Do 3pσ and 3dσ cross in NB¹¹⁺?

An electron in ℝ³ has H = −½Δ − 7/r_A − 5/r_B in atomic units, with A and B fixed R apart. In ξ = (r_A+r_B)/R and η = (r_B−r_A)/R, the level 3pσ has axial angular momentum m = 0, one node in ξ and one node in η, and 3dσ has m = 0, no node in ξ and 2 nodes in η (the names are those of the united atom). Are their energies E(R) ever equal?

Bounds are rounded outwards (lower ones down, upper ones up). The column "apart by at least" and the percentage come from the printed bounds.

3pσ starts from charge 12's 3p as −8 − (224/9)R². 2sσ and 3pσ never cross, so at large R they end at −49/8 (n = 2 on A) and −25/8 (n = 2 on B), 3pσ with parabolic numbers n₁ = 1, n₂ = 0. There it is about −25/8 − 7/R + 21/(5R²).
3dσ starts from charge 12's 3d as −8 − (32/9)R². 1sσ, 2pσ and 3dσ never cross, so at large R they end at −49/2 (n = 1 on A), −25/2 (n = 1 on B) and −49/8 (n = 2 on A), 3dσ with parabolic numbers n₁ = 0, n₂ = 1. There it is about −49/8 − 5/R − 15/(7R²).
These series put 3pσ lower at small R and 3dσ lower at large R.

With E = −2p²/R², 2r_Ar_B(H−E) is the sum of X = −∂(ξ²−1)∂ + p²(ξ²−1) − 12Rξ on ξ > 1 and Y = −∂(1−η²)∂ + p²(1−η²) − 2Rη on |η| < 1. 3pσ pairs X's second eigenvalue α with Y's second β, and 3dσ the lowest with the third. As α + β grows with p and vanishes at the level, a level is above a trial energy exactly when its α + β > 0 there. On Laguerre and Legendre series, X and Y are diagonal plus a sum of squares. Dropping the squares beyond a cut gives exact floors under α and β, and zeroing the coefficients beyond it gives ceilings.
At R = 0.4 and p = 0.84, 3pσ has α ≤ −2.5 and β ≤ 2.4, so α + β ≤ −0.1; 3dσ has α ≥ −6.30 and β ≥ 6.35, so α + β ≥ 0.05. So 3pσ < −2(0.84/0.4)² < 3dσ.
At R = 0.6 and p = 1.3, 3pσ has α ≥ −2.3 and β ≥ 2.8, so α + β ≥ 0.5; 3dσ has α ≤ −7.1 and β ≤ 6.9, so α + β ≤ −0.2. So 3dσ < −2(1.3/0.6)² < 3pσ.
Hence they cross between 0.4 and 0.6. At 0.6, cuts at N Laguerre and L Legendre terms give:
N | L | 3dσ | 3pσ | apart by at least | time
3 | 4 | [−11.2, −9.8] | [−8.8, −8.7] | 1 | 5 ms
3 | 6 | [−9.85, −9.84] | [−8.72, −8.71] | 1.12 | 6 ms

Bisecting [0.4, 0.6], with cuts that enclose each level to 1/30 of their difference before rounding:
R | 3pσ | 3dσ | lower | N, L (each the larger of the two levels')
0.5 | [−8.95, −8.93] | [−9.25, −9.23] | 3dσ | 3, 5
0.45 | [−9.026, −9.024] | [−8.968, −8.967] | 3pσ | 4, 6
0.48 | [−8.98, −8.97] | [−9.14, −9.12] | 3dσ | 3, 5
0.46 | [−9.009, −9.008] | [−9.020, −9.019] | 3dσ | 4, 6
0.455 | [−9.018, −9.016] | [−8.994, −8.992] | 3pσ | 4, 6
0.458 | [−9.0122, −9.0121] | [−9.0086, −9.0085] | 3pσ | 5, 7
0.459 | [−9.0106, −9.0105] | [−9.0139, −9.0137] | 3dσ | 5, 7
A crossing lies in [0.458, 0.459], a range of 0.22%. The product RE falls as R grows, by the virial theorem, so the energy there is between 0.459×(−9.0106)/0.458 ≥ −9.031 and 0.458×(−9.0121)/0.459 ≤ −8.992, using long cuts for 3pσ's floor at 0.459 and its ceiling at 0.458.

There, uncertified, 3pσ has kinetic energy 8.27, ⟨ξ⟩ = 2.30 and ⟨η⟩ = −0.22 in its eigenfunctions of X and Y, and 3dσ has 11.41, 2.34 and −0.04, so the slopes differ by 3.14/0.458 ≈ 6.9. Both have m = 0, yet the non-crossing rule fails, because α is a further conserved quantity: about −2.48 for 3pσ and −6.48 for 3dσ.

Since RE falls, on a stretch [x, y] the difference 3pσ − 3dσ is at least (y × 3pσ's floor at y − x × 3dσ's ceiling at x)/y:
on [0.85, 1.2], (0.85×11 − 1.2×7.2)/1.2 ≥ 0.591;
on [0.7, 0.85], (0.7×10.4 − 0.85×8.1)/0.85 ≥ 0.464;
on [0.622, 0.7], (0.622×9.9 − 0.7×8.5)/0.7 ≥ 0.296;
on [0.6, 0.622], (0.6×9.8 − 0.622×8.7)/0.622 ≥ 0.753.
That excludes a crossing from 0.6 to 1.2.